Critical couplings of the well r(2 − r)²e^(−r), from Birman–Schwinger traces

In the continuum in three dimensions, H = −∇² − g v(r) (ħ = 1, mass ½), with v(r) = r(2 − r)²e^(−r). Bound states with ℓ = 0 appear at couplings g₁ < g₂ < …. Bound the first two from the sums Tₙ = Σⱼ gⱼ⁻ⁿ, then repeat for v multiplied by e^(−r) and for v multiplied by r.

Bounds are rounded outwards (lower ones down, upper ones up). Percentages come from the printed numbers.

At zero energy the reduced radial function obeys f″ = −g v f. Starting from f(∞) = 1, it is regular when the Jost function D(g) = f(0) vanishes. In f = Σ(−g)ⁿfₙ, with f₀ = 1, each fₙ₊₁ is v fₙ integrated twice from infinity. With D = Σ(−g)ⁿdₙ:

v f₀ = (4r − 4r² + r³)e^(−r)
f₁ = (8 + 6r + 2r² + r³)e^(−r)
d₁ = 8
v f₁ = (32r − 8r² − 8r³ + 2r⁴ − 2r⁵ + r⁶)e^(−2r)
f₂ = (179/16 + 16r + 77r²/8 + 15r³/2 + 29r⁴/8 + r⁵ + r⁶/4)e^(−2r)
d₂ = 179/16 = 11.1875
v f₂ = (179r/4 + 77r²/4 − 229r³/16 + 15r⁴/2 − 47r⁵/8 − 3r⁶ + 5r⁷/8 + r⁹/4)e^(−3r)
f₃ = (29413/4374 + 81841r/5832 + 23015r²/1944 + 39217r³/3888 + 2545r⁴/324 + 901r⁵/216 + 223r⁶/108 + 53r⁷/72 + r⁸/6 + r⁹/36)e^(−3r)
d₃ = 29413/4374 ≈ 6.724508
d₄ ≈ 2.256641, d₅ ≈ 0.4819574

Decimals are shown rounded, and later steps use unrounded values. D is the determinant Π(1 − g/gⱼ) of a positive kernel, so T₁ = d₁, T₂ = d₁T₁ − 2d₂, and so on by Newton's identities:

T₂ = 64 − 179/8 = 333/8 = 41.625
T₃ = 333 − 179/2 + 29413/1458 = 192218/729 ≈ 263.6735
T₄ = 1537744/729 − 59607/128 + 117652/2187 − 5175009511/573308928 ≈ 1688.478
T₅ ≈ 10822.24

Positivity means Tₙ^(−1/n) < g₁ < Tₙ₋₁/Tₙ. By Bonferroni's inequalities, the first zero of D cut off at order n is a lower bound for odd n and an upper one for even n. A validated node count gives 0.156004614 < g₁ < 0.156004615, and brackets give each printed bound's relative error, from the middle of that interval.

n | Tₙ^(−1/n) | Tₙ₋₁/Tₙ | zero at order n
1 | 0.125 (20%) | none | 0.125 (20%)
2 | 0.1549 (0.71%) | 0.193 (24%) | 0.1615 (3.5%)
3 | 0.155947 (0.037%) | 0.1579 (1.2%) | 0.15574 (0.17%)
4 | 0.1560005 (0.0026%) | 0.15617 (0.11%) | 0.1560134 (0.0056%)
5 | 0.15600429 (0.00021%) | 0.156020 (0.0099%) | 0.15600441 (0.00013%)

Four traces also define a 2×2 Ritz problem, (T₁ − gT₂)(T₃ − gT₄) = (T₂ − gT₃)², or g² − 3.335768g + 0.4962627 = 0. Its roots G₁ ≈ 0.1560724 and G₂ ≈ 3.1797 give g₁ ≤ 0.156073, 2.4 times closer than T₃/T₄, and g₂ ≤ 3.18. Taking G₂⁻⁴ ≈ 0.00978 out of T₄ gives g₁ ≥ 0.1560007, barely above 0.1560005. Taking G₁⁻² ≈ 41.053 out of T₂ gives g₂ ≥ 1.32, which is 15% below the node count's g₂ ≈ 1.5589.

For v multiplied by e^(−r):
v f₀ = (4r − 4r² + r³)e^(−2r)
f₁ = (1/4 + r/8 − r²/4 + r³/4)e^(−2r)
d₁ = 1/4 = 0.25
v f₁ = (r − r²/2 − 5r³/4 + 17r⁴/8 − 5r⁵/4 + r⁶/4)e^(−4r)
f₂ = (275/16384 + 13r/512 − 67r²/2048 + 3r³/256 + 13r⁴/512 − r⁵/32 + r⁶/64)e^(−4r)
d₂ = 275/16384 ≈ 0.01678467
v f₂ = (275r/4096 + 141r²/4096 − 3533r³/16384 + 13r⁴/64 + 45r⁵/2048 − 55r⁶/256 + 109r⁷/512 − 3r⁸/32 + r⁹/64)e^(−6r)
f₃ = (23657/47775744 + 123955r/95551488 − 17987r²/15925248 − 1967r³/1769472 + 1939r⁴/663552 − 391r⁵/221184 − 5r⁶/18432 + 29r⁷/18432 − r⁸/768 + r⁹/2304)e^(−6r)
d₃ = 23657/47775744 ≈ 0.0004951676
d₄ ≈ 8.012494×10⁻⁶
T₂ = 1/16 − 275/8192 = 237/8192 ≈ 0.02893066
T₃ = 237/32768 − 275/65536 + 23657/15925248 = 36007/7962624 ≈ 0.004522002
T₄ ≈ 0.00113050045 − 0.00048559159 + 0.00012379190 − 0.00003204998 ≈ 0.0007366508
Then g² − 61.78435g + 339.9959 = 0, so 6.0701 ≤ g₁ ≤ 6.107 and, from T₂, 21.7 ≤ g₂ ≤ 55.7.

For v multiplied by r:
v f₀ = (4r² − 4r³ + r⁴)e^(−r)
f₁ = (48 + 40r + 16r² + 4r³ + r⁴)e^(−r)
d₁ = 48
v f₁ = (192r² − 32r³ − 48r⁴ − 8r⁵ + 4r⁶ + r⁸)e^(−2r)
f₂ = (2769/8 + 606r + 2079r²/4 + 289r³ + 527r⁴/4 + 46r⁵ + 23r⁶/2 + 2r⁷ + r⁸/4)e^(−2r)
d₂ = 2769/8 = 346.125
v f₂ = (2769r²/2 + 2079r³/2 + 9r⁴/8 − 317r⁵ − 437r⁶/4 − 54r⁷ − 25r⁸/4 + 8r⁹ + 9r¹⁰/2 + r¹¹ + r¹²/4)e^(−3r)
f₃ = (19602134/19683 + 17444881r/6561 + 2547938r²/729 + 13130375r³/4374 + 11645989r⁴/5832 + 29630r⁵/27 + 484417r⁶/972 + 14942r⁷/81 + 2027r⁸/36 + 1112r⁹/81 + 137r¹⁰/54 + r¹¹/3 + r¹²/36)e^(−3r)
d₃ = 19602134/19683 ≈ 995.8916
d₄ ≈ 1547.968
T₂ = 2304 − 2769/4 = 6447/4 = 1611.75
T₃ = 77364 − 16614 + 19602134/6561 = 418182884/6561 ≈ 63737.67
T₄ ≈ 3059408 − 557867.0 + 47802.80 − 6191.871 ≈ 2543152
Then g² − 0.5308721g + 0.01267120 = 0, so 0.02504133 ≤ g₁ ≤ 0.0250508 and, from T₂, 0.234 ≤ g₂ ≤ 0.506.

In these two cases node counts give g₁ ≈ 6.0745 and 0.02504183, and g₂ ≈ 26.270 and 0.26294, so g₂/g₁ goes from 9.99 to 4.32 and 10.5. Bargmann's 1/T₁ now falls short of g₁ by 34% and 17%, and T₂^(−1/2) by 3.2% and 0.53%.